LiH₃⁵⁺ as a chain with a short middle bond: a lower bound from the local energy of a combination of Slater functions

An electron moves around these fixed nuclei, with positions (x, y, z) in bohr:
  1: charge 3 at (0, 0, −0.12)
  2: charge 1 at (0, 0, 0.53)
  3: charge 1 at (0, 0, 1.03)
  4: charge 1 at (0, 0, 1.68)
E is the ground-state energy. In atomic units, without the constant repulsion between the nuclei, H = −∇²/2 + V, where V is the sum over the nuclei of −(charge)/(distance from the nucleus). Write Δ for ∇².
A variational calculation with many Gaussians gives E ≈ −7.621 (computed). The task is to prove a lower bound without a basis set.

Terms that are alike share a coefficient, and are written as sums:
  Σ is over all the nuclei
  Σ_B is over nucleus 2
  Σ_D is over nucleus 4
  Σ_K is over the pair (2, 3), 0.50 apart
  Σ_L is over the pair (1, 2), 0.65 apart
  Σ_M is over the pair (3, 4), 0.65 apart
Inside a sum, a is the electron's distance from the first nucleus and b from the second. So |∇a| = 1 and Δa = 2/a, and c = ∇a·∇b is the cosine of the angle between the directions to the two nuclei. Also r² = x² + y² + z².

For a positive function P, which may have cusps but no kink across a surface, the local energy of φ = P is
  W = Hφ/φ = V − ΔP/(2P).
For any state ψ, integration by parts gives ⟨ψ|H − W|ψ⟩ = ∫|∇ψ − ψ∇φ/φ|²/2 ≥ 0, so E ≥ inf W (Barta's inequality). If P is a linear combination of fixed functions, W ≥ a given bound is one linear constraint on the coefficients for each point, so the best bound comes from linear programs, and needs no integrals. Only a few constraints are active. Adding a multiple of f to P changes W at the rate ((V − W)f − Δf/2)/P. The sum of these rates, weighted by the active constraints' Lagrange multipliers, is the rate at which the best bound starts to change, so it gives the coefficient's sign. The exception is an f that outgrows P far away, as a negative coefficient would then make P negative. Limits are for ε → 0⁺. Where W diverges, the constraint is that its leading coefficient is not negative, and the rates are those of that coefficient. The rates use the printed coefficients. Multipliers and optimized values are only computed. The multipliers add up to 1, apart from those where W diverges, and negligible ones are left out. “Proved” means that P > 0 and W ≥ the bound were verified for all configurations by interval arithmetic on boxes, with 1/r as a coordinate far away, and with each pole bounded through its coefficient. Proved bounds are rounded down, and the gaps and their percentages come from the bounds and E as printed.

Far away, W tends to −k²/2 if P falls off as exp(−kr), so the bound can only approach E if k ≤ √(−2E) ≈ 3.90. Start with equal orbitals on all the nuclei, P = Σ(exp(−3.3a)). At a nucleus, W has a pole with coefficient 3.3/P minus the charge. For one nucleus of each kind:
  nucleus 1: P ≈ 1.142, coefficient −0.110
  nucleus 2: P ≈ 1.332, coefficient 1.477
  nucleus 3: P ≈ 1.332, coefficient 1.477
  nucleus 4: P ≈ 1.142, coefficient 1.890
A negative pole leaves W unbounded below, so this gives no bound.

Each new term comes from a scan of simple ones, with exponents and constants sized from the variational calculation. Every candidate in turn is added, with all the coefficients roughly optimized, and is set aside if that fails or makes them very large. One of the rest is picked by how close its bound comes to the computed E, with a penalty for a long formula. The other candidates shown are sampled afterwards, favouring those that gain, but leaving out any that beat it or nearly tie. Pairs of the candidates shown are tried too, though some may be skipped. A pair is kept only if it looks clearly better than those tried that include the term picked and have no tiny coefficient. The search also tries dropping a term that it added earlier. These tries are reported only when they are adopted.

Round 1. About 130 candidates are tried for a term βf, including these:
  f = Σ_L(a exp(−3.3b)), Δf = Σ_L((2/a − 6.6a/b + 10.89a − 6.6c) exp(−3.3b)). It outgrows P far away, so β ≥ 0.
  f = Σ_L((a − b)² exp(−1.65a − 1.65b)), Δf = Σ_L((4(a − b)/a − 3.3(a − b)²/a − 4(a − b)/b − 3.3(a − b)²/b + 4(1 − c) + 5.445(1 + c)(a − b)²) exp(−1.65a − 1.65b)).
  f = Σ_B(a exp(−3.3a)), Δf = Σ_B((2/a − 13.2 + 10.89a) exp(−3.3a)). It outgrows P far away, so β ≥ 0.
  f = Σ_L((b − a) exp(−3.3b)), Δf = Σ_L((−2/a + 2/b − 6.6(b − a)/b + 6.6(c − 1) + 10.89(b − a)) exp(−3.3b)).
  f = Σ_L(exp(−3.3a)/(1 + b)), Δf = Σ_L((−6.6/(a(1 + b)) + 10.89/(1 + b) − 2/(b(1 + b)²) + 6.6c/(1 + b)² + 2/(1 + b)³) exp(−3.3a)).
With all the coefficients optimized again:
  f | best β | bound
  Σ_L(a exp(−3.3b)) | no bound
  Σ_L((a − b)² exp(−1.65a − 1.65b)) | 0.51 | −11.8
  Σ_B(a exp(−3.3a)) | no bound
  Σ_L((b − a) exp(−3.3b)) | −1.1 | −14.2
  Σ_L(exp(−3.3a)/(1 + b)) | 3.4 | −8.6
Keep Σ_L(exp(−3.3a)/(1 + b)), so that P = Σ(exp(−3.3a)) + β Σ_L(exp(−3.3a)/(1 + b)).
With β = 3, E ≥ −8.59 is proved, which leaves a gap of 0.97 to the computed E.
At the optimum, the active constraint is:
  (1) (0.46, 0, 0.27), 0.53 from nucleus 2: multiplier 1

Round 2. About 130 candidates are tried for a term γf, including these:
  f = Σ_L((a² − b²) exp(−6a)), Δf = Σ_L((−36a + 12b²/a + 36a² − 36b² + 24bc) exp(−6a)).
  f = Σ_M((a − b)² exp(−1.65a − 1.65b)), Δf = Σ_M((4(a − b)/a − 3.3(a − b)²/a − 4(a − b)/b − 3.3(a − b)²/b + 4(1 − c) + 5.445(1 + c)(a − b)²) exp(−1.65a − 1.65b)).
  f = Σ_L(exp(−5a − 5b)), Δf = Σ_L((−10/a − 10/b + 50 + 50c) exp(−5a − 5b)).
  f = Σ_K(ab exp(−3a − 3b)), Δf = Σ_K((2a/b + 2b/a − 6a(2 + c) − 6b(2 + c) + 2c + 18ab(1 + c)) exp(−3a − 3b)).
  f = Σ_B(exp(−6a)), Δf = Σ_B((36 − 12/a) exp(−6a)).
  f = Σ_B(a exp(−3.3a)). It outgrows P far away, so γ ≥ 0.
With all the coefficients optimized again:
  f | rate at (1) | best γ | bound
  Σ_L((a² − b²) exp(−6a)) | 0.18 | 0.25 | −8.54
  Σ_M((a − b)² exp(−1.65a − 1.65b)) | −0.012 | −3.0 | −8.55
  Σ_L(exp(−5a − 5b)) | −0.087 | −2.1 | −8.45
  Σ_K(ab exp(−3a − 3b)) | 0.025 | 17 | −8.46
  Σ_B(exp(−6a)) | −0.44 | −0.39 | −8.42
  Σ_B(a exp(−3.3a)) | 0.49 | 1.9 | −8.15
Keep Σ_B(a exp(−3.3a)), so that P = Σ(exp(−3.3a)) + β Σ_L(exp(−3.3a)/(1 + b)) + γ Σ_B(a exp(−3.3a)).
With γ = 1.9 and β = 8, E ≥ −8.16 is proved, which leaves a gap of 0.54.
At the optimum, the active constraints are:
  (1) (0.48, 0, 0.1), 0.53 from nucleus 1: multiplier 0.53
  (2) (0, 0, −0.37), 0.25 from nucleus 1: multiplier 0.45
  (3) (0, 0, 0.69), 0.16 from nucleus 2: multiplier 0.02

Round 3. About 130 candidates are tried for a term δf, including these:
  f = Σ_L((a + b) exp(−1.65a − 1.65b)), Δf = Σ_L((2/a − 3.3(a + b)/a + 2/b − 3.3(a + b)/b − 6.6(1 + c) + 5.445(1 + c)(a + b)) exp(−1.65a − 1.65b)).
  f = Σ_D(a³ exp(−3.3a)), Δf = Σ_D((12a − 26.4a² + 10.89a³) exp(−3.3a)). It outgrows P far away, so δ ≥ 0.
  f = Σ_L(exp(−1.65a − 1.65b)/(a + b)), Δf = Σ_L((−3.3/(a(a + b)) − 3.3/(b(a + b)) + 5.445(1 + c)/(a + b) − 2/(a(a + b)²) − 2/(b(a + b)²) + 6.6(1 + c)/(a + b)² + 4(1 + c)/(a + b)³) exp(−1.65a − 1.65b)).
  f = Σ_L(ab exp(−3a − 3b)), Δf = Σ_L((2a/b + 2b/a − 6a(2 + c) − 6b(2 + c) + 2c + 18ab(1 + c)) exp(−3a − 3b)).
  f = z exp(−6√(0.2 + r²)), Δf = (36r²z/(0.2 + r²) + 6r²z/((0.2 + r²)√(0.2 + r²)) − 30z/√(0.2 + r²)) exp(−6√(0.2 + r²)).
  f = Σ_K((a + b) exp(−1.65a − 1.65b)), Δf = Σ_K((2/a − 3.3(a + b)/a + 2/b − 3.3(a + b)/b − 6.6(1 + c) + 5.445(1 + c)(a + b)) exp(−1.65a − 1.65b)).
With all the coefficients optimized again:
  f | rates at (1), (2), (3) | weighted sum | best δ | bound
  Σ_L((a + b) exp(−1.65a − 1.65b)) | 0.28, −0.13, 0.019 | 0.090 | 0.44 | −8.13
  Σ_D(a³ exp(−3.3a)) | −0.0043, −0.027, −0.090 | −0.016 | no gain (meaning under about 1% of what is left to gain)
  Σ_L(exp(−1.65a − 1.65b)/(a + b)) | −0.17, −0.40, −0.28 | −0.28 | −0.30 | −8.12
  Σ_L(ab exp(−3a − 3b)) | 0.033, 0.00046, −0.020 | 0.017 | 9.9 | −8.04
  z exp(−6√(0.2 + r²)) | 0.014, −0.048, −0.0084 | −0.014 | no gain
  Σ_K((a + b) exp(−1.65a − 1.65b)) | 0.041, −0.14, −1.2 | −0.065 | −0.46 | −8.14
Keep Σ_L(ab exp(−3a − 3b)), so that P = Σ(exp(−3.3a)) + β Σ_L(exp(−3.3a)/(1 + b)) + γ Σ_B(a exp(−3.3a)) + δ Σ_L(ab exp(−3a − 3b)).
With δ = 10, γ = 0.7 and β = 8.4, E ≥ −8.05 is proved, which leaves a gap of 0.43.
At the optimum, the active constraints are:
  (1) (0, 0, −0.3), 0.18 from nucleus 1: multiplier 0.7
  (2) (0.55, 0, 0.44), 0.56 from nucleus 2: multiplier 0.3

Round 4. So far k = 3.3. Try other values in P = Σ(exp(−ka)) + β Σ_L(exp(−ka)/(1 + b)) + γ Σ_B(a exp(−ka)) + δ Σ_L(ab exp(−3a − 3b)), optimizing the coefficients for each:
  k = 2.8: −8.85
  k = 3.1: −8.30
  k = 3.3: −8.04
  k = 3.6: −8.18
  k = 3.9: −8.70
So k stays at 3.3.

Round 5. About 120 candidates are tried for a term ηf, including these:
  f = z exp(−3.3√(0.5 + r²))/(0.5 + r²), Δf = (−16.5z/((0.5 + r²)√(0.5 + r²)) − 10z/(0.5 + r²)² + 10.89r²z/(0.5 + r²)² + 16.5r²z/((0.5 + r²)²√(0.5 + r²)) + 8r²z/(0.5 + r²)³) exp(−3.3√(0.5 + r²)).
  f = Σ_L(exp(−3.3a)/(0.5 + b)), Δf = Σ_L((−6.6/(a(0.5 + b)) + 10.89/(0.5 + b) − 2/(b(0.5 + b)²) + 6.6c/(0.5 + b)² + 2/(0.5 + b)³) exp(−3.3a)).
  f = z exp(−3.3√(0.2 + r²))/(0.2 + r²), Δf = (−16.5z/((0.2 + r²)√(0.2 + r²)) − 10z/(0.2 + r²)² + 10.89r²z/(0.2 + r²)² + 16.5r²z/((0.2 + r²)²√(0.2 + r²)) + 8r²z/(0.2 + r²)³) exp(−3.3√(0.2 + r²)).
  f = Σ_L(exp(−3.3a − 1.65b)), Δf = Σ_L((−6.6/a − 3.3/b + 2.7225(5 + 4c)) exp(−3.3a − 1.65b)).
  f = Σ_D(a² exp(−6a)), Δf = Σ_D((6 − 36a + 36a²) exp(−6a)).
With all the coefficients optimized again:
  f | rates at (1), (2) | weighted sum | best η | bound
  z exp(−3.3√(0.5 + r²))/(0.5 + r²) | −0.057, 0.094 | −0.012 | no gain
  Σ_L(exp(−3.3a)/(0.5 + b)) | −0.043, −0.15 | −0.075 | −2.1 | −7.88
  z exp(−3.3√(0.2 + r²))/(0.2 + r²) | −0.57, 0.12 | −0.36 | −0.24 | −8.00
  Σ_L(exp(−3.3a − 1.65b)) | −0.13, −0.081 | −0.12 | −2.2 | −7.85
  Σ_D(a² exp(−6a)) | −0.00017, −0.0037 | −0.0012 | −6.8 | −8.03
Keep Σ_L(exp(−3.3a − 1.65b)), so that P = Σ(exp(−3.3a)) + β Σ_L(exp(−3.3a)/(1 + b)) + γ Σ_B(a exp(−3.3a)) + δ Σ_L(ab exp(−3a − 3b)) + η Σ_L(exp(−3.3a − 1.65b)).
With η = −2.2, δ = 11, γ = 0.78 and β = 8.8, E ≥ −7.86 is proved, which leaves a gap of 0.24.

In all, P = Σ(exp(−3.3a)) + 8.8 Σ_L(exp(−3.3a)/(1 + b)) + 0.78 Σ_B(a exp(−3.3a)) + 11 Σ_L(ab exp(−3a − 3b)) − 2.2 Σ_L(exp(−3.3a − 1.65b))
gives E ≥ −7.86. The gap is 3.1% of the binding energy, −E.